Zero-point isotope shift between ²⁰³Tl³¹P and ²⁰⁵Tl³¹P

The ³Π state of ²⁰³Tl³¹P, not rotating and with electron spin ignored, is modelled in cm⁻¹ on the whole line by

H = −1.060152 d²/dx² + V, V = 16010y² + 200y³ + 1700y⁴ − 300y⁵, y = 1 − e⁻ˣ < 1.

Here x = 1.3(r − 2.529) for a bond length r in Å, and the reduced mass 26.87293 u gives the kinetic coefficient K = 1.060152. V was fitted to CCSD(T)/def2-TZVPP energies from 2.29 to 2.94 Å (rms error 0.9 cm⁻¹ about its unrounded minimum) and made to keep a single well outside that range; the rounded numbers define H.

For ²⁰⁵Tl³¹P (reduced mass 26.90773 u) V is the same and K = 1.058781. With E(K) the lowest eigenvalue, bound Δ = E(1.060152) − E(1.058781), and the rms spread of r in ²⁰³Tl³¹P. All claims are about this model, not about experiment.

Bounds, including derived ones and any figure marked "at least", are rounded outwards (lower ones down, upper ones up). Percentages of Δ come from the printed bounds, and ⟨V⟩ is the printed upper bound less the kinetic energy.

Sturm's theorem gives V ≥ 16019(y + 2.7×10⁻⁵)² − 0.033, a Morse curve, so at each K used below

E(K) ≥ 1.000027√(16019K) − K/4 − 0.033.

This is 130.0226 for ²⁰³Tl³¹P and 129.9387 for ²⁰⁵Tl³¹P. The state exp(−px − be⁻ˣ) has kinetic energy Kp/2. For ²⁰³Tl³¹P, p = 122.51 and b = 123 give 64.939611 and ⟨V⟩ ≈ 65.163381, so E ≤ 130.102992, with energy variance 0.03107. For ²⁰⁵Tl³¹P, p = 122.61 and b = 123.1 give 64.908569 and ⟨V⟩ ≈ 65.110379, so E ≤ 130.018948, with energy variance 0.02822. From V ≥ 16000y², the next levels are at least 388.3 and 388. Temple's inequality subtracts 0.03107/258.20 and 0.02822/257.98, leaving the lower bounds 130.102870 and 130.018838.

Subtracting gives 0.00 ≤ Δ ≤ 0.17 with the Morse bound. But H is linear in K, so E(K) is concave, and the slope Δ/0.001371 lies between those of chords reaching a distance h further out on either side, to fictitious masses. Errors in E are then multiplied by 0.001371/h, while curvature costs more as h grows. With h = 0.04, the Morse formula gives E(1.100152) ≥ 132.4484 and E(1.018781) ≥ 127.4649, so

(132.4484 − 130.102992)/0.04 ≤ Δ/0.001371 ≤ (130.018948 − 127.4649)/0.04, or 0.0803 ≤ Δ ≤ 0.0876.

The table repeats this with three grades of bound on E, each also calculated at the fictitious masses. The last multiplies the trial state by a sextic in y (4 ms per mass), which gives [130.1029492, 130.1029493] and [130.0189117, 130.0189118] for the two real ones.

Δ from | Morse | Temple | Temple, 7 functions
subtraction | [0.00, 0.17] | [0.08392, 0.08416] | [0.0840374, 0.0840376]
h = 0.5 | [0.075, 0.098] | [0.075, 0.098] | [0.075, 0.098]
h = 0.2 | [0.0797, 0.0890] | [0.0803, 0.0885] | [0.0803, 0.0885]
h = 0.04 | [0.0803, 0.0876] | [0.0832, 0.0849] | [0.0832, 0.0849]
h = 0.01 | [0.072, 0.096] | [0.08379, 0.08428] | [0.08381, 0.08427]
h = 0.002 | [0.02, 0.14] | [0.08387, 0.08419] | [0.08397, 0.08411]

With the Morse bound, chords at h = 0.04 narrow the width from 202% of Δ to 8.7%. With Temple's, subtraction (0.29% of Δ) beats the best chords (0.38%, at h = 0.002). With 7 functions, subtraction (0.00024% of Δ) beats the best chords (0.17%, at h = 0.002). The table's best ends give 0.0840374 ≤ Δ ≤ 0.0840376 cm⁻¹. The harmonic rule √16010·(√1.060152 − √1.058781) = 0.084267 is too high by at least 0.00022; less the Morse term 0.001371/4 it is 0.083924, too low by at least 0.00011.

The slope dE/dK is ⟨−d²/dx²⟩. Chords to K = 1.060152 ± 0.001, with 11 functions, put it between 61.262 and 61.292, so Heisenberg's inequality gives Var x ≥ 1/(4·61.292). In the other direction, the sum rule Σₙ(Eₙ − E₀)|x₀ₙ|² = 1.060152 gives Var x ≤ 1.060152/(E₁ − E₀). From V ≥ 16000y², E₂ ≥ 644, and Lehmann's method with 10 functions proves E₁ − E₀ ≥ 258.813. Dividing by the scale 1.3 Å⁻¹, the rms spread of r in ²⁰³Tl³¹P lies in [4.912, 4.924] pm. A grid solution has 4.918 pm, with 0.40% of the sum rule beyond n = 1 (both uncertified). The harmonic value 4.90666 pm is too low by at least 0.0053 pm.

Gaps and ratios use the printed bounds unless stated. Intermediate decimals and uncertified values are each rounded from full precision, but the Morse term is subtracted from the harmonic rule as printed.